Two proposed lower bounds for three attracting masses, 1, 2 and 5

In the 3D continuum (ħ = 1), three particles with masses 1, 2 and 5 have
H = p₁²/2 + p₂²/4 + p₃²/10 − 1/r₁₂ − 1/r₁₃ − 1/r₂₃.
E is the bottom of the spectrum at zero total momentum.
Test these claims.
(a) With reduced masses 2/3, 5/6 and 10/7, no pair can lie below its own ground state, so E ≥ −1/3 − 5/12 − 5/7.
(b) The local energy of exp(−2r₁₂/3 − 5r₁₃/6 − 10r₂₃/7) is −41/28 − (5/9)·cos θ₁ − (10/21)·cos θ₂ − (5/21)·cos θ₃, with θᵢ the angle at i. A triangle's cosines sum to at most 3/2, at 60°, so E ≥ −41/28 − (5/9 + 10/21 + 5/21)/2.

Final and intermediate bounds are rounded outwards (lower ones down, upper ones up) unless marked otherwise, with their coefficients rounded in the safe direction. The gap comes from the printed bounds.

1. A trial state. Any state's mean energy bounds E from above. Put r₁₂ = x + y, r₁₃ = x + z, r₂₃ = y + z, with volume r₁₂r₁₃r₂₃ dx dy dz. For the weight exp(−αx − βy − γz), let Π = αβγ. In units of 1/Π³, the overlap (the integral of 1) is 2(α + β + γ)(αβ + αγ + βγ) − 4Π, and the integral of 1/r₁₂ is 2α²β² + (α + β + γ)Π. By parts, ψ = e^(−F) has ⟨p²⟩ = ⟨∇²F⟩/2. Take ψ = exp(−r₁₂ − 3r₁₃/2 − 5r₂₃/2).
ψ² has (α, β, γ) = (5, 7, 8), Π = 280 and overlap 2·20·131 − 4·280 = 4120. 1/r₁₂ gives 2·35² + 5600 = 8050, 1/r₁₃ gives 2·40² + 5600 = 8800 and 1/r₂₃ gives 2·56² + 5600 = 11872.
Then p₁² gives 8050 + (3/2)·8800 = 21250, p₂² gives 8050 + (5/2)·11872 = 37730 and p₃² gives (3/2)·8800 + (5/2)·11872 = 42880. The kinetic energy is (1/2)·21250 + (1/4)·37730 + 0.1·42880 = 48691/2 and the net attraction is 8050 + 8800 + 11872 = 28722.
Multiplying the exponents by λ gives ⟨H⟩ ≤ 5.9092λ² − 6.9713λ. At λ ≈ 0.5899, E ≤ −6.9713²/(4·5.9092) ≤ −2.056.

2. A bound that holds. Each of these momenta is conjugate to its pair's separation, and is squared using p₁ + p₂ + p₃ = 0:
k₁₂ = 2p₁/3 − p₂/3, k₁₂² = 2p₁²/3 + p₂²/3 − 2p₃²/9
k₁₃ = 0.8p₁ − p₃/5, k₁₃² = 0.8p₁² − 0.16p₂² + p₃²/5
k₂₃ = 0.6p₂ − 0.4p₃, k₂₃² = −0.24p₁² + 0.6p₂² + 0.4p₃²
The kinetic energy is at least 57k₁₂²/140 + 60k₁₃²/161 + 20k₂₃²/69, term by term:
p₁²: (2/3)(57/140) + 0.8·(60/161) − 0.24·(20/69) = 1/2
p₂²: (1/3)(57/140) − 0.16·(60/161) + 0.6·(20/69) = 1/4
p₃²: −(2/9)(57/140) + 0.2·(60/161) + 0.4·(20/69) = 0.1
As ak² − g/r ≥ −g²/(4a), E ≥ −(1/(57/140) + 1/(60/161) + 1/(20/69))/4 = −204/95 ≥ −2.148.

3. The claims.
(a) comes to −1.465 (rounded down), and is false: the trial state lies at least 0.591 below it. At zero total momentum the pairs' kinetic energies add up to the total only with the weights (mᵢ + mⱼ)/8, which are 3/8, 3/4 and 7/8.
(b) comes to about −2.099, which the bounds here don't decide. The argument fails. With unequal weights the equilateral triangle isn't the worst: the cosine terms reach 5/9 + 10/21 − 5/21 ≈ 0.7937, not 0.6349.

Result: −2.148 ≤ E ≤ −2.056. The gap is 4.5% of the trial state's total binding, 2.056.